Onsager's bound for 70 line charges in a round harmonic trap

70 classical line charges (or point vortices) move in a plane: 20 of kind A (charge q = 1, stiffness s = 1), 25 of kind B (charge q = 3, stiffness s = 2) and 25 of kind C (charge q = 1, stiffness s = 8). A pair at distance r has the energy −qq′ ln r, and the trap gives each particle qsρ²/2, where ρ is its distance from the centre. A charge 4 of the same sign is fixed at the centre. Enclose the lowest energy E₀.

Bounds are rounded outwards (lower ones down, upper ones up). Percentage gaps come from the printed bounds.

Onsager's idea is to smear each charge over a disc of radius a. By Newton's theorem that can only lower the repulsions, and it adds the self-energy q²(1/8 − ½ ln a). The result is a charged fluid, whose energy is convex in its density, so it can't lie below the fluid's equilibrium.

The fluid. A layer that encloses the charge y balances at ρ² = y/s, and adds (y/2)(1 − ln(y/s)) per unit charge, whose integral is y²(3/8 − ¼ ln(y/s)). Stiffer kinds lie inside, with empty gaps between them.
kind | y | ρ | energy
C | 4 to 29 | 0.707 to 1.904 | 35.83
B | 29 to 104 | 3.808 to 7.211 | −6381.30
A | 104 to 124 | 10.198 to 11.136 | −4260.73
The total is −10606.20.

Smearing also raises a particle's trap energy by (1/4)qsa². The two costs are least at a² = q/s, when the disc has the fluid's density, and then total q²(3/8 − ½ ln a). The table uses the unrounded a.
kind | a | cost each | cost in all
A | 1 | 0.375 | 7.50
B | 1.2247 | 2.4627 | 61.57
C | 0.3536 | 0.89486 | 22.37
Subtracting 91.44 gives E₀ ≥ −10697.64.

The best of 300 numerical descents gives −10697.64 ≤ E₀ ≤ −10690.02. Its particles lie at these ρ:
kind | fluid | crystal | 2a | median distance to the nearest particle of any kind
A | 10.20–11.14 | 20 at 10.65–10.67 | 2.00 | 3.29
B | 3.81–7.21 | 2 at 4.61, 10 at 4.87–4.88, 13 at 6.33–6.43 | 2.45 | 2.09
C | 0.71–1.90 | 10 at 1.02–1.04, 15 at 1.61–1.63 | 0.71 | 0.64

Overlapping discs account for 5.1% of the gap (uncertified, from unrounded values): 34 BB pairs within 2.45, the closest at 1.89 (4.9%) and 40 CC pairs within 0.71, the closest at 0.60 (0.2%). The rest is the smeared crystal's energy above the fluid's. Relative to Σq² = 270, the gap is 2.8%. Other shapes, each at its best size, do no better:
smearing | lower bound | gap
hollow rings | −10710.7 | 7.7%
Gaussian clouds | −10702.9 | 4.8%
discs of one radius, 0.854 | −10728.8 | 14%